Hydrogen at the focus of a hard half spheroid

Let r₁ and r₂ be the distances from z = −2 and z = 2 on the axis. An electron is kept to r₁ + r₂ < 20 and z > 0, with ψ = 0 on the boundary and H = −½∇² − 1/r₂, in atomic units. Enclose E, the lowest level with L_z = 1, in the 3D continuum.

Bounds are rounded outwards (lower ones down, upper ones up), as are the least and greatest ratios before they are added. Gaps come from the printed numbers.

Removing the wall gives E ≥ −1/8. The ball of radius 2 about the nucleus fits inside, so a local-energy bound in it gives E ≤ 1.577. The ball of radius 10 contains the cavity, so a local-energy bound in it gives E ≥ −0.1189.

With ξ, η = (r₁ ± r₂)/4 and ψ = (x + iy) f(ξ)g(η), 2r₁r₂(H − ε)ψ/ψ = α(ξ) + β(η), where
  αf = (1 − ξ²)f″ − 4ξf′ − (8εξ² + 4ξ)f,
  βg = (η² − 1)g″ + 4ηg′ + (8εη² − 4η)g.
For positive f and g that vanish at the wall, min α + min β ≥ 0 proves E ≥ ε, and max α + max β ≤ 0 proves E ≤ ε, since (H − ε)ψ/ψ then has one sign (Barta). Put ξ = 1 + 4t in f and η = 1 − t in g, with derivatives in t from now on. When a quotient's numerator and denominator are expanded in t^j(1 − t)^(n − j), it is a weighted mean of the ratios of their coefficients.

At ε = −0.07:
  αf = −(½t + t²)f″ − (1 + 4t)f′ − (3.44 + 11.52t − 8.96t²)f, and a finite α needs f″(1) = −(10/3)f′(1),
  f = (1 − t)(55 − 93t + 57t² + 6t³ − 29t⁴ + 16t⁵ − 3t⁶) = 55 − 148t + 150t² − 51t³ − 35t⁴ + 45t⁵ − 19t⁶ + 3t⁷,
  α = (−41.2 − 23.68t + 464.08t² − 1146.56t³ + 1210.36t⁴ − 399.2t⁵ − 223.84t⁶ + 177.92t⁷ − 26.88t⁸)/(55 − 93t + 57t² + 6t³ − 29t⁴ + 16t⁵ − 3t⁶),
  with ratios −41.2/55 ≈ −0.749, −353.28/347 ≈ −1.018, −855.28/946 ≈ −0.904, −1166.56/1475 ≈ −0.791, −1274.04/1451 ≈ −0.878, −877.76/925 ≈ −0.949, −314.56/373 ≈ −0.843, −69.6/87 ≈ −0.800, −9/9 ≈ −1.000.
  βg = −(2t − t²)g″ − (4 − 4t)g′ − (4.56 − 5.12t + 0.56t²)g, and a finite β needs g″(1) = 0,
  g = (1 − t)(5 − 2t + t²) = 5 − 7t + 3t² − t³,
  β = (5.2 − 1.28t + 0.4t² + 6.24t³ − 0.56t⁴)/(5 − 2t + t²),
  with ratios 5.2/5 ≈ 1.040, 19.52/18 ≈ 1.084, 27.76/25 ≈ 1.110, 24/16 ≈ 1.500, 10/4 ≈ 2.500.
Since −1.02 + 1.04 > 0, E ≥ −0.07.

At ε = −0.05:
  αf = −(½t + t²)f″ − (1 + 4t)f′ − (3.6 + 12.8t − 6.4t²)f,
  f = (1 − t)(27 − 29t − 4t² + 25t³ − 17t⁴ + 4t⁵) = 27 − 56t + 25t² + 29t³ − 42t⁴ + 21t⁵ − 4t⁶,
  α = (−41.2 − 36.2t + 339.4t² − 545.4t³ + 255.6t⁴ + 147.2t⁵ − 160t⁶ + 25.6t⁷)/(27 − 29t − 4t² + 25t³ − 17t⁴ + 4t⁵),
  with ratios −41.2/27 ≈ −1.526, −324.6/160 ≈ −2.029, −743/389 ≈ −1.910, −833.4/515 ≈ −1.618, −698/408 ≈ −1.711, −372.6/195 ≈ −1.911, −89/52 ≈ −1.712, −15/6 ≈ −2.500.
  βg = −(2t − t²)g″ − (4 − 4t)g′ − (4.4 − 4.8t + 0.4t²)g,
  g = (1 − t)(9 − 3t + t³) = 9 − 12t + 3t² + t³ − t⁴,
  β = (8.4 + 20.4t − 48t² + 24.8t³ + 4.8t⁴ − 0.4t⁵)/(9 − 3t + t³),
  with ratios 8.4/9 ≈ 0.933, 62.4/42 ≈ 1.486, 117.6/78 ≈ 1.508, 87.2/73 ≈ 1.195, 34/35 ≈ 0.971, 10/7 ≈ 1.429.
Since −1.52 + 1.51 < 0, E ≤ −0.05.

Polynomials fitted to flatten α and β do better, and are checked exactly. Numerical solutions guide the fits and each ε. The ranges are taken at ε ≈ E, and gaps are relative to the free level's binding 1/8. Degrees 2 and 3 gave no enclosure.
degree | range of α | range of β | lower | upper | relative gap | seconds
4 | 0.33 | 0.32 | −0.071 | −0.037 | 0.27 | 0.3
6 | 0.12 | 0.015 | −0.0637 | −0.0602 | 0.028 | 0.1
8 | 0.012 | 6.9e-4 | −0.06233 | −0.06202 | 0.0025 | 0.1
11 | 2.5e-4 | 5.9e-6 | −0.0621832 | −0.0621769 | 5.0e-5 | 0.2
15 | 1.7e-6 | 8.8e-9 | −0.062180141 | −0.062180099 | 3.4e-7 | 0.2
α and β approach the separation constants −1.231 and 1.231 (uncertified).

Varying the wall's ξ:
wall's ξ | lower | upper
3.8 | −0.01315 | −0.01314
5 | −0.06219 | −0.06218
6.6 | −0.07958 | −0.07957
8.2 | −0.08359 | −0.08357